Relaxation rate of a kinetically constrained three-state chain

In equilibrium the sites of an infinite chain independently hold 0, 1 or 2, with probabilities 1/3, 1/3 and 1/3. Site i is redrawn at rate 1 in the surroundings 0·1, 1·0, 1·1, 1·2, 2·2 and at rate 2 in the surroundings 0·0, 0·2, 2·1 (the dot is site i), and is frozen otherwise. Bound the generator's gap Δ.

All bounds are rounded outwards (lower ones down, upper ones up). The percentage width comes from the printed bounds, as does the percentage after “at least”, which is rounded down.

Minus the generator is H = Σhᵢ, where hᵢ = g(1 − average over site i), and the rate g depends on the context, which is written with a dot for that site. A site with 1 on its right is always mobile, so that string can spread to free any site, and only constants are invariant.

On 2 free sites (in parentheses) between fixed ones, the slowest blocks of H are
1(00,01,02,10,11,12,20,21,22)0: [[6,−2,−2,−1,0,0,−1,0,0], [−2,6,−2,0,−1,0,0,−1,0], [−2,−2,6,0,0,−1,0,0,−1], [−1,0,0,4,−1,−1,−1,0,0], [0,−1,0,−1,4,−1,0,−1,0], [0,0,−1,−1,−1,4,0,0,−1], [−1,0,0,−1,0,0,2,0,0], [0,−1,0,0,−1,0,0,2,0], [0,0,−1,0,0,−1,0,0,2]]/3, characteristic polynomial x(x − 1)²(3x³ − 15x² + 21x − 7)², eigenvalues 0, 0.485 (×2), 1 (×2), 1.72 (×2), 2.79 (×2)
2(00,01,02,10,11,12,20,21,22)1 (and 1 more with this spectrum): [[2,−1,−1,0,0,0,0,0,0], [−1,6,−1,0,−2,0,0,−2,0], [−1,−1,4,0,0,−1,0,0,−1], [0,0,0,2,−1,−1,0,0,0], [0,−2,0,−1,6,−1,0,−2,0], [0,0,−1,−1,−1,4,0,0,−1], [0,0,0,0,0,0,4,−2,−2], [0,−2,0,0,−2,0,−2,8,−2], [0,0,−1,0,0,−1,−2,−2,6]]/3, characteristic polynomial x(3x³ − 15x² + 21x − 7)(27x⁵ − 243x⁴ + 801x³ − 1203x² + 824x − 204), eigenvalues 0, 0.485, 0.583, 1.18, 1.28, …

A short certificate, checked exactly, is M = 0.5{h₁,h₂} + 0.5{h₂,h₃} + {h₁,h₃} + ΣᵢΣ_P aᵢ(P) g(P) Pᵢ ≥ 0, where h = Σg(P) P, with one projector P for each context:
context | g | a₁, a₂, a₃ | g − Σa
0·0 | 2 | 0, 1.08, 0.63 | 0.29
0·1 | 1 | 0.15, 0.2, 0.36 | 0.29
0·2 | 2 | 0.6, 0.5, 0.61 | 0.29
1·0 | 1 | −0.17, 0.4, 0.48 | 0.29
1·1 | 1 | 0.25, 0.27, 0.19 | 0.29
1·2 | 1 | 0.35, 0.2, 0.16 | 0.29
2·1 | 2 | 0.7, 1.04, −0.03 | 0.29
2·2 | 1 | 0.35, 0.5, −0.14 | 0.29
The anticommutators have total weight 1 at each distance up to 2, as in H², and farther terms commute and have products ≥ 0. So the translates of M add up to at most H² − 0.29H, and Δ ≥ 0.29.

Upper bounds. A test function Σₓe^(ikx)uₓ gives Δ ≤ f/S, its Dirichlet form over its variance, per site. Below, [w] is 1 where the string w occurs and 0 elsewhere. For u = [20] at k = π, f sums probability × rate × |change|² over one direction of each move that contributes: 0(2→0)0 1/27 × 2/3 × 1; 0(2→1)0 1/27 × 2/3 × 1; 1(2→0)0 1/27 × 1/3 × 1; 1(2→1)0 1/27 × 1/3 × 1; 2(1→0)1 1/27 × 2/3 × 1; 2(1→0)2 1/27 × 1/3 × 1; 2(2→0)1 1/27 × 2/3 × 1; 2(2→0)2 1/27 × 1/3 × 1. S is the Fourier sum of the covariances at all distances. The best few distinct bounds from each length of string, with k the best multiple of π/2 or π/3 for each u:
u | mean | covariance at distance 0, 1, … | k | S | f | Δ ≤
[0] | 1/3 | 2/9 | 0 | 2/9 | 22/81 | 11/9
[10] | 1/9 | 8/81, −1/81 | π | 10/81 | 14/81 | 7/5
[20] | 1/9 | 8/81, −1/81 | π | 10/81 | 4/27 | 6/5
[200] | 1/27 | 26/729, −1/729, −1/729 | π | 26/729 | 44/729 | 22/13
[210] | 1/27 | 26/729, −1/729, −1/729 | 2π/3 | 28/729 | 43/729 | 43/28
Optimizing u on 1, 2, 3, 4, 5 sites (2, 6, 18, 54, 162 parameters, 0.2 s) gives Δ ≤ 11/9, 0.977, 0.772, 0.7390, 0.7365 at k = 0, π, π, π, π.

Lower bounds. Let εₘ be the least nonzero level of m consecutive terms with the worst fixed boundary. Terms more than 1 apart commute, so their products are ≥ 0, and ‖h‖ ≤ 2. Squaring the block and adding its translates, as Knabe did, then gives Δ ≥ (mεₘ − 2)/(m − 1), which no length below makes positive. Gosset and Mozgunov's weights j(m + 1 − j) on the terms give (35/32)(ε₅ − 2/7) at m = 5. More flexibly, a semidefinite program makes Σᵢⱼhᵢhⱼ/(m − |i − j|) − γΣhᵢ/m + Y⊗1 − 1⊗Y ≥ 0 on the block, where Y acts on the excited states of m − 1 terms, within each class of strings that they connect. Over all translates Y cancels and only distant products are missing, so H² ≥ γH and Δ ≥ γ.
m | largest matrix | εₘ ≥ | that boundary | Gosset–Mozgunov | unknowns in Y | γ | seconds
2 | 9 | 0.4851 | 1…0 | none | 24 | 0.0951 | 0.06
3 | 27 | 0.2984 | 2…0 | none | 316 | 0.610 | 0.2
4 | 81 | 0.3690 | 2…0 | none | 3159 | 0.7312 | 10
5 | 243 | 0.3781 | 2…0 | 0.101 | – | not run | 0.4

What mattered at m = 3. Each version of that inequality is limited by a worst block state (uncertified), whose products at distance 0, 1, … add up to about the best γ, in units of its energy. With Y = 0 it has 26, 50, 24% of its energy on successive terms, whereas Y forces equal shares.
version | % of its energy in the leading contexts | products by distance | γ
Y = 0 | 2·2: 26, 2·1: 23, 0·0: 22, 1·0: 20, the rest: 9 | 1.472, −1.737, 0.005 | none
no products beyond distance 1 | 1·0: 19, 0·0: 18, 2·2: 18, 2·1: 17, the rest: 28 | 1.457, −1.128 | 0.329
full | 1·0: 19, 2·2: 17, 2·1: 16, 0·0: 14, the rest: 34 | 1.424, −0.970, 0.157 | 0.610

So 0.7312 ≤ Δ ≤ 0.7365, a width of 0.72% of the upper bound. The level ε₅ ≤ 0.3782, with <1, 2, 28, 48, 22% of its energy on successive terms, lies at least 48% below Δ: the ends put it inside the bulk gap.